Bazley's matrices for the lowest ¹S state of Si¹²⁺

In the continuum, with a fixed nucleus, in units of 1/14 bohr and 196 hartree,
H = p₁²/2 + p₂²/2 − 1/r₁ − 1/r₂ + 1/(14r₁₂).
Bound E, the bottom of the spectrum with L = 0, S = 0 and even parity.

Final and intermediate bounds are rounded outwards (lower ones down, upper ones up), with their coefficients rounded in the safe direction. Gaps come from the printed bounds.

1. No repulsion. The lowest ¹S levels Eₖ are −1 (1s²), −5/8 (1s2s), −5/9 (1s3s) and −17/32 (1s4s), with the continuum at −1/2, so E ≥ −1. The radial functions, before normalizing, are
1s: e^(−r); 2s: (2 − r)e^(−r/2); 3s: (27 − 18r + 2r²)e^(−r/3).

2. The matrix B of r₁₂. With x < y the two radii, r₁₂'s Legendre series contains (x²/(3y) + y)P₀. Call their direct and exchange radial integrals Dₖ and Xₖ. For example, the 1s cloud, spherically averaged, lies at a mean distance r + 1/r − (1/r + 1/2)e^(−2r) from a point at radius r.
B₁₁ = D₀ = 35/16
B₁₂ = √2D₀ ≈ −0.637101, with D₀ ≈ −0.4504983
B₂₂ = D₀ + X₀ ≈ 6.17053, with D₀ = 1007/162, X₀ ≈ −0.04552
B₁₃ = √2D₀ ≈ −0.268182, with D₀ ≈ −0.1896336
B₂₃ = D₀ + X₀ ≈ −1.81872, with D₀ ≈ −1.79728, X₀ ≈ −0.02144
B₃₃ = D₀ + X₀ ≈ 13.5911, with D₀ ≈ 13.6013, X₀ ≈ −0.0102

3. Projecting the repulsion. On any span of these states, 1/(14r₁₂) ≥ B⁻¹/14 by Cauchy–Schwarz, while states outside it keep at least the next bare level. With 1s² alone, B₁₁ = 2.1875 gives E ≥ min(−1 + 1/(14·2.1875), −5/8) = −237/245 ≥ −0.96735.
For more states, let M = 14B + diag(1/(Eₖ − e)). By Sylvester's law of inertia, the projected operator has as many levels below e as there are Eₖ < e, less the number of M's negative pivots. Each M below comes from the rounded B, and its pivots have the same signs with the exact B.
With 1s2s added, at e = −0.96638, above one bare level, M ≈ [0.88080, −8.919414; −8.919414, 89.31671] has pivots 0.88, −1.01. So E ≥ −0.96638.
With 1s3s added, at e = −0.96613, above one bare level, M ≈ [1.10035, −8.919414, −3.754548; −8.919414, 89.31885, −25.46208; −3.754548, −25.46208, 192.7110] has pivots 1.10, 17.0, −3.69. So E ≥ −0.96613.
Likewise, at e = −0.61253, above two bare levels, M ≈ [28.04416, −8.919414, −3.754548; −8.919414, 6.19496, −25.46208; −3.754548, −25.46208, 207.8271] has pivots 28.0, 3.36, −4.27, so the second ¹S level is at least −0.61253.

4. A trial state. Couple the orbitals e^(−5r) (s) and e^(−4r) (s), which have ⟨p²⟩ = 25 and 16, and ⟨1/r⟩ = 5 and 4. Their squared overlap is σ² ≈ 0.963418, and between them p² gives 20σ and 1/r gives 9σ/2.
The first has the potential 1/r − (1/r + 5)e^(−10r), which over the second's radial density 256r²e^(−8r) gives F⁰ ≈ 4 − 0.79012 − 0.43896 = 2.77092. Slater's other integral is G⁰ ≈ 2.70961, and 1/r₁₂ gives F⁰ + G⁰ ≈ 5.48053, before dividing by 1 + σ².
Multiplying the exponents by t gives ⟨H⟩ ≤ 20.25466t² − 8.800619t, whose minimum at t ≈ 0.2172 proves E ≤ −0.95596.

Result: −0.96613 ≤ E ≤ −0.95596. Relative to the trial energy's rise above step 1, 0.04404, the gaps are 25.9% (one state), 23.7% (two states) and 23.1% (three states). A large basis gives −0.95616 (uncertified), 0.00997 above the lower bound and 0.0002 below the upper. Removing the outer particle within this sector takes between 89.3 and 91.4 hartrees.